A one-dimensional cluster A₃BC with contact forces

The real line holds three bosons A of mass 5, one particle B of mass 2 and one particle C of mass 2. H = Σpᵢ²/2mᵢ + Σgᵢⱼδ(xᵢ − xⱼ) over ten pairs (ħ = 1), where g(AA) = 1, g(AB) = −3, g(AC) = −1 and g(BC) = 1. Is A₃BC stable, and where is the bottom E of its spectrum?

Decimal bounds are rounded outwards (lower ones down, upper ones up). Percentages come from the printed bounds.

A pair of reduced mass μ has the cusp exp(−κ|x|), with κ = −μg: κ(AA) = −1 × 5/2 = −5/2, κ(AB) = 3 × 10/7 = 30/7, κ(AC) = 1 × 10/7 = 10/7 and κ(BC) = −1 × 1 = −1. So AB is bound at −½ × 30/7 × 3 = −45/7 and AC is bound at −½ × 10/7 × 1 = −5/7.

Hall–Post: the internal kinetic energy is the sum of the pairs' relative ones with weights (mᵢ + mⱼ)/19, and each weight divides that pair's energy. Dropping the AA and BC repulsion leaves E ≥ −3 × (45/7)/(7/19) − 3 × (5/7)/(7/19) = −2850/49 ≥ −58.1633.

Barta: E is at least the least Hψ/ψ of any positive ψ. The product ψ of the ten cusps cancels every δ, and decays in each gap at the rate a = Σκ of the pairs spanning it. With vᵢ = −∂ᵢ ln ψ/mᵢ, the ten orderings up to reflection have
ordering | a | v | Hψ/ψ = −Σ½mv² | probability, rounded to sum to 1
AAABC | 5/7, 45/7, 120/7, 23/7 | −1/7, −8/7, −15/7, 97/14, 23/14 | −131/2 | 0.0040
AAACB | 5/7, 45/7, 120/7, 83/7 | −1/7, −8/7, −15/7, 37/14, 83/14 | −797/14 | 0.0011
AABAC | 5/7, 45/7, 8/7, 23/7 | −1/7, −8/7, 37/14, −3/7, 23/14 | −1319/98 | 0.0602
AABCA | 5/7, 45/7, 8/7, 5/7 | −1/7, −8/7, 37/14, 3/14, 1/7 | −1019/98 | 0.2767
AACAB | 5/7, 45/7, 4, 83/7 | −1/7, −8/7, 17/14, −11/7, 83/14 | −4519/98 | 0.0048
AACBA | 5/7, 45/7, 4, 5/7 | −1/7, −8/7, 17/14, 23/14, 1/7 | −739/98 | 0.0791
ABAAC | 5/7, 4, 8/7, 23/7 | −1/7, −23/14, 4/7, −3/7, 23/14 | −659/98 | 0.0967
ABACA | 5/7, 4, 8/7, 5/7 | −1/7, −23/14, 4/7, 3/14, 1/7 | −359/98 | 0.4448
ACAAB | 5/7, 8/7, 4, 83/7 | −1/7, −3/14, −4/7, −11/7, 83/14 | −4139/98 | 0.0268
BAAAC | 83/7, 4, 8/7, 23/7 | −83/14, 11/7, 4/7, −3/7, 23/14 | −4439/98 | 0.0058
The least value, in AAABC, proves E ≥ −131/2 = −65.5000. The probabilities go as 1/Πa, and averaging with their unrounded values gives E ≤ −8.5046.

The v need not be a gradient. Squaring ∂ᵢ + mᵢvᵢ proves E ≥ −max Σ½mv² whenever the separation speeds of two neighbours, before and after their exchange, add up to at least −2g: −2 for AA, 6 for AB, 2 for AC and −2 for BC. The optimum rounds to this, with v reversed and negated in mirror images.
ordering | v | Σ½mv²
AAABC | 0, −0.39, −1.39, 4.06, 0.43 | 21.879
AAACB | 0, −0.55, −1.55, 1.8, 3.43 | 21.7674
AABAC | −0.89, −1.89, 1.11, 1.66, 1.67 | 21.8205
AABCA | −0.77, −1.77, 2.18, −0.24, 1.75 | 21.78075
AACAB | −0.15, −1.15, 0.71, −0.64, 4.12 | 21.865
AACBA | −0.81, −1.81, 0.44, 0.86, 2.1 | 21.7887
ABAAC | −2.09, −1.45, 1.55, 0.55, 1.44 | 21.85885
ABACA | −2.16, −1.26, 0.79, 0.54, 1.65 | 21.9097
ACAAB | −0.91, −0.02, 0.12, −0.88, 4.22 | 21.85105
BAAAC | −4.05, 1.31, 0.31, −0.32, 0.79 | 21.8131
In BAAAC, for instance, BA has 5.36 + 0.64 = 6 with ABAAC, AA has 2 × (−1) = −2, AA has 2 × (−0.63) = −1.26 and AC has 1.11 + 0.89 = 2 with BAACA. Hence E ≥ −21.9097.

For an upper bound, let the rate in a gap depend freely on the two groups that it separates: a = 5.2 for A–A₂BC, 9.4 for B–A₃C, 3.2 for C–A₃B, 9.9 for A₂–ABC, 7.9 for AB–A₂C, 5.5 for AC–A₂B and 13.7 for BC–A₃.
ordering | probability, rounded to sum to 1 | v | Σ½mv² | contacts Σga
AAABC | 0.0673 | −1.04, −0.94, −0.76, 5.25, 1.6 | 36.48 | 5.2 + 9.9 − 41.1 + 3.2 = −22.8
AAACB | 0.0229 | −1.04, −0.94, −0.76, 2.15, 4.7 | 33.07 | 5.2 + 9.9 − 13.7 + 9.4 = 10.8
AABAC | 0.1677 | −1.04, −0.94, 2.2, 0.46, 1.6 | 12.84 | 5.2 − 29.7 − 16.5 − 3.2 = −44.2
AABCA | 0.1032 | −1.04, −0.94, 2.2, 0.15, 1.04 | 12.48 | 5.2 − 29.7 + 5.5 − 5.2 = −24.2
AACAB | 0.0397 | −1.04, −0.94, 1, −0.3, 4.7 | 28.23 | 5.2 − 9.9 − 7.9 − 28.2 = −40.8
AACBA | 0.0719 | −1.04, −0.94, 1, 1.35, 1.04 | 10.44 | 5.2 − 9.9 + 7.9 − 15.6 = −12.4
ABAAC | 0.2102 | −1.04, −1.35, 0.48, 0.46, 1.6 | 8.192 | −15.6 − 23.7 + 5.5 − 3.2 = −37
ABACA | 0.1293 | −1.04, −1.35, 0.48, 0.15, 1.04 | 7.829 | −15.6 − 23.7 − 5.5 − 5.2 = −50
ACAAB | 0.0715 | −1.04, −0.15, −0.48, −0.3, 4.7 | 25.62 | −5.2 − 5.5 + 7.9 − 28.2 = −31
BAAAC | 0.1163 | −4.7, 0.3, 0.48, 0.46, 1.6 | 25.98 | −28.2 + 7.9 + 5.5 − 3.2 = −18
The unrounded entries give E ≤ −16.1475, and sums of 3, 8 and 24 such functions, with identical particles told apart and then symmetrized, give −16.7624, −17.3222 and −17.4689 (3.7 s).

Against E ≤ −17.4689, relative gaps are 233% for Hall–Post, 275% for Barta and 25% for the unrounded v, whose bound is −21.8409 (30 ms). Dropping the AA repulsion lowers that to −27.556. Dropping the BC repulsion lowers that to −23.538.

The same bound on the fragments gives thresholds of at least −20.3066 for C + A₃B, at least −14.3194 for AC + A₂B, at least −14.2835 for A + A₂BC, at least −7.9334 for AB + A₂C, at least −6.5094 for A₂ + ABC, at least −2.1329 for B + A₃C and 0 for BC + A₃. The upper bound is not below the value for C + A₃B, so stability is left open.